A sum of squares for eight Majorana fermions with eight couplings

The γᵢ are Hermitian, with γᵢγⱼ + γⱼγᵢ = 2δᵢⱼ, and act on 16 states, of both fermion parities. A string is a Hermitian product such as iγ₁γ₂, and squares to 1. Enclose the lowest eigenvalue E₀ of
  H = 3iγ₁γ₃ + 2iγ₂γ₄ + 3iγ₂γ₆ − 3iγ₂γ₈ + iγ₇γ₈ + 2γ₁γ₂γ₄γ₈ + γ₁γ₄γ₆γ₇ + γ₂γ₅γ₆γ₈

Bounds are rounded outwards (lower ones down, upper ones up). Unless stated otherwise, percentages come from the rounded numbers as printed.

Giving each term its own lowest eigenvalue, E₀ ≥ −16. The aim is to write the energy as a constant plus squares A†A, whose means cannot be negative. Take
  A₁ = 6γ₁γ₂γ₄γ₈ − 3iγ₁γ₄ − 2iγ₁γ₈ − iγ₁γ₂γ₄γ₇ − 3iγ₁γ₄γ₆γ₈ + γ₁γ₄γ₅γ₆
    A₁†A₁ = 60 − 36iγ₂γ₈ + 24iγ₂γ₄ + 12iγ₇γ₈ + 36iγ₂γ₆ + 12γ₂γ₅γ₆γ₈ + 6iγ₅γ₆ − 4γ₂γ₄γ₇γ₈ − 6γ₂γ₆γ₇γ₈ + 6iγ₅γ₈
  A₂ = 5iγ₂γ₇ + 6γ₂γ₅γ₆γ₇ − 4iγ₂γ₆γ₇γ₈
    A₂†A₂ = 77 − 60iγ₅γ₆ − 48iγ₅γ₈
  A₃ = 5 + 6iγ₁γ₃ + 2γ₁γ₄γ₆γ₇ − γ₄γ₆ + iγ₂γ₅γ₆γ₇ + 3iγ₂γ₃γ₄γ₈ + γ₂γ₆γ₇γ₈
    A₃†A₃ = 77 + 60iγ₁γ₃ + 20γ₁γ₄γ₆γ₇ + 10γ₂γ₆γ₇γ₈ + 40γ₁γ₂γ₄γ₈ + 2γ₂γ₄γ₇γ₈ − 2iγ₅γ₈
Let W = 10A₁†A₁ + A₂†A₂ + 6A₃†A₃, and compare it with the energy term by term:
operator | coefficient in W | in 120H
iγ₁γ₃ | 6·60 = 360 | 360
iγ₂γ₄ | 10·24 = 240 | 240
iγ₂γ₆ | 10·36 = 360 | 360
iγ₂γ₈ | 10·(−36) = −360 | −360
iγ₇γ₈ | 10·12 = 120 | 120
γ₁γ₂γ₄γ₈ | 6·40 = 240 | 240
γ₁γ₄γ₆γ₇ | 6·20 = 120 | 120
γ₂γ₅γ₆γ₈ | 10·12 = 120 | 120
iγ₅γ₆ | 10·6 − 60 = 0 | 0
γ₂γ₄γ₇γ₈ | 10·(−4) + 6·2 = −28 | 0
γ₂γ₆γ₇γ₈ | 10·(−6) + 6·10 = 0 | 0
iγ₅γ₈ | 10·6 − 48 + 6·(−2) = 0 | 0
1 | 10·60 + 77 + 6·77 = 1139 | 0
So 120H = W − 1139 + 28γ₂γ₄γ₇γ₈. As ⟨W⟩ ≥ 0 and no string's mean exceeds 1 in size, E₀ ≥ (−1139 − 28)/120 = −9.725.

For an upper bound, start from the uniform mixture with iγ₁γ₃ = −1, iγ₅γ₆ = iγ₂γ₈ = 1. With c = cos θ and s = sin θ, U = exp(iθG/2) has U†PU = cP + i·sPG if P anticommutes with G. Apply U in turn for
  G = iγ₆γ₈, c₁ = 21/29, s₁ = 20/29
  G = γ₂γ₃γ₄γ₈, c₂ = 12/13, s₂ = −5/13
  G = γ₄γ₅γ₆γ₈, c₃ = 12/13, s₃ = −5/13
Only products of the fixed strings have nonzero means in the starting state, so ⟨iγ₁γ₃⟩ = −c₂ = −12/13, ⟨iγ₂γ₄⟩ = s₃ = −5/13, ⟨iγ₂γ₆⟩ = −s₁c₂c₃ = −2880/4901, ⟨iγ₂γ₈⟩ = c₁c₃ = 252/377, ⟨iγ₇γ₈⟩ = ⟨γ₁γ₄γ₆γ₇⟩ = 0, ⟨γ₁γ₂γ₄γ₈⟩ = s₂ = −5/13, ⟨γ₂γ₅γ₆γ₈⟩ = −c₃ = −12/13. This gives ⟨H⟩ = 3·(−12/13) + 2·(−5/13) + 3·(−2880/4901) − 3·(252/377) + 2·(−5/13) − 12/13 ≤ −8.9989.

Hence −9.725 ≤ E₀ ≤ −8.9989, a gap of 8.1% of the trial energy's depth below the spectrum's mean (at 0). Numerically (uncertified) E₀ ≈ −9.5158, so the upper bound has 71% of the slack. Of the unrounded lower bound's slack in the ground state, in shares rounded to add up, the squares in turn hold 21%, 17%, 31%, and the leftover terms 31%.